Bosons with three-body repulsion on the trellis lattice at filling 1

Each site of the infinite trellis lattice (the 3.3.3.4.4 tiling, of ladders joined by zigzag bonds) holds any number of bosons, n = b†b. A site has 2 leg bonds, 1 rung bond and 2 zigzag bonds.
H = −Σ_leg K_ij − 3 Σ_rung K_ij − ¼ Σ_zigzag K_ij + Σ u_i, with K_ij = b_i†b_j + h.c. and u = −(3/2)n(n − 1) + (8/3)n(n − 1)(n − 2).
Bound e, the lowest energy per site at mean density ⟨n⟩ = 1.

Bounds and percentage ranges are rounded outwards (lower ends down, upper ends up), and the tail's coefficients down. Gaps and other percentages come from the printed numbers.

Anderson's bound writes H as a sum of overlapping cluster Hamiltonians h, each at least its lowest level. A chemical potential handles the density: replacing u by v = u + 5.1n shifts e by 5.1. Each h conserves N = Σ n, so small N can be diagonalized (levels at or near the minimum are rounded down, to certified floors). For the tail of large N, h is bounded by a sum of one-site floors, since ±K_ij ≤ n_i + n_j.
A leg bond has h = −K₁₂ + (2/11)(v₁ + v₂). On |1, 1⟩, |2, 0⟩ (symmetrized) it is [102/55, −2; −2, 72/55]. For N = 0…4 the lowest levels are 0, −0.073, −0.4367, −0.432, 0.024. For whole n the floor is (16/33)n³ − (19/11)n² + (193/165)n ≥ 2n − 272/55 on each end, so h ≥ 2N − 544/55, which is at least 0.109 from N = 5 on.
A rung bond has 3 times the h of a leg bond.
A zigzag bond has 1/4 times the h of a leg bond.
So e ≥ −5.1 − 0.4367 + 1/2 × (−1.3101) − 0.1092 ≥ −6.301.

For the star of bonds around a site, let h be 0.52u + 2.73n at the centre, plus the mean of 0.19u + 0.96n − K over its 2 leg neighbours, plus 0.24u + 1.48n − 1.5K for its rung neighbour, plus the mean of 0.05u + 0.23n − 0.25K over its 2 zigzag neighbours. For N = 0…9 the lowest levels are 0, −0.017, −0.195, −0.34, −0.43, −0.471, −0.4808, −0.461, −0.407, −0.298, and none is below −0.112 from there to N = 16. For whole n the floor is (104/75)n³ − 4.94n² + (53/15)n ≥ n − 3.6 on the centre, (19/75)n³ − 0.9025n² + (151/240)n ≥ n − 2.395 on each of 2 tips, 0.64n³ − 2.28n² + 1.62n ≥ n − 2.76 on one tip and (1/15)n³ − 0.2375n² + 0.16083n ≥ n − 2.8901 on each of 2 tips, so h ≥ N − 16.9302, which is at least 0.0698 from N = 17 on. The stars add up to H with u replaced by u + 5.4n, so e ≥ −5.4 − 0.4808 ≥ −5.881.

Trial states bound e from above. The best Gutzwiller product of one-site states that was found has probabilities P(0), P(1), … ≈ 0.319, 0.395, 0.253, 0.032, 0.001, <0.001, … with |⟨b⟩| = 0.97. From its unrounded amplitudes, on-site energy −0.50167 and hopping −5.15126 give e ≤ −5.652. Products of clusters of 2 sites, holding all the rung bonds, give −5.717. Those of 4 sites, holding 1/2 of the leg bonds and all the rung bonds, give −5.732.

In the table, a cluster's bonds first have equal weights within a class, each with its share of its ends. Then each u, n and bond gets its own weight. The chemical potential is optimized for every entry. Sectors up to the listed N (lower for a row's smaller clusters) are certified one by one, on symmetric states, which hold the lowest level by Perron–Frobenius. A star's rim is the bonds among its tips. Gaps from the reweighted bounds to −5.732 are relative to T = 5.18, the size of the hopping energy in the cluster product.
clusters | sites | N ≤ | states in the largest sector | e ≥ (equal) | e ≥ (reweighted) | gap | seconds
bonds | 2, 2, 2 | 24 | 13 | −6.301 | −6.301 | 11% | 0.2
triangles + rung bonds | 3, 2 | 8 | 25 | −6.185 | −6.137 | 7.8% | 0.1
4-rings + zigzag bonds | 4, 2 | 10 | 76 | −5.984 | −5.968 | 4.6% | 0.1
two triangles on one bond + rung bonds | 4, 2 | 10 | 146 | −6.159 | −6.127 | 7.6% | 0.2
stars | 6 | 18 | 10516 | −5.883 | −5.881 | 2.9% | 10
stars with their rims | 6 | 18 | 17017 | −5.913 | −5.881 | 2.9% | 20

Once averaged over the lattice's symmetries, a state has the same ⟨n⟩, ⟨u⟩ and ⟨K⟩ throughout each class, and reweighting exploits that. The optimum of the equally weighted stars has these uncertified averages:
part | averages | its best share of the class's u or K
α: 1 site of degree 5 | ⟨n⟩ = 1.00, ⟨u⟩ = −0.579 | 0.53
β: 2 sites of degree 1 | ⟨n⟩ = 0.97, ⟨u⟩ = −0.561 | 0.19
γ: 1 site of degree 1 | ⟨n⟩ = 1.03, ⟨u⟩ = −0.652 | 0.23
δ: 2 sites of degree 1 | ⟨n⟩ = 0.97, ⟨u⟩ = −0.565 | 0.05
2 leg bonds α–β | ⟨K⟩ = 1.87 | 1.00
1 rung bond α–γ | ⟨K⟩ = 1.97 | 1.00
2 zigzag bonds α–δ | ⟨K⟩ = 1.82 | 1.00
After reweighting, ⟨u⟩ = −0.594 on sites, ⟨K⟩ = 1.90 on leg bonds, ⟨K⟩ = 1.95 on rung bonds and ⟨K⟩ = 1.84 on zigzag bonds. Leaving the weights of n or of u unoptimized gives −5.881 or −5.882. With all weights free, also making equivalent sites agree on every P(n) up to n = 4 gives −5.880. At the reweighted optimum (−5.881) the 6-site cluster has N = 6, and P(n) ≈ 0.304, 0.415, 0.257, 0.024, <0.001, … on a site of degree 5, against 0.312, 0.405, 0.255, 0.028, <0.001, … in the cluster product. Thus −5.880 ≤ e ≤ −5.732, and the Gutzwiller bound is too high by 1.5% to 4.5% of T.

With the hopping scaled by s, using reweighted 4-rings + zigzag bonds:
s | e ≥ | Gutzwiller e ≤ | its largest |⟨b⟩|
1/4 | −2.130 | −1.991 | 0.87
1/2 | −3.346 | −3.138 | 0.94
3/4 | −4.643 | −4.377 | 0.96
5/4 | −7.307 | −6.949 | 0.97
3/2 | −8.654 | −8.259 | 0.98
2 | −11.363 | −10.904 | 0.98
As e is concave in s, the true hopping energy at s = 1 is at least (−11.363 + 5.732)/1 = −5.631 and at most (−5.732 + 2.13)/0.75 < −4.802.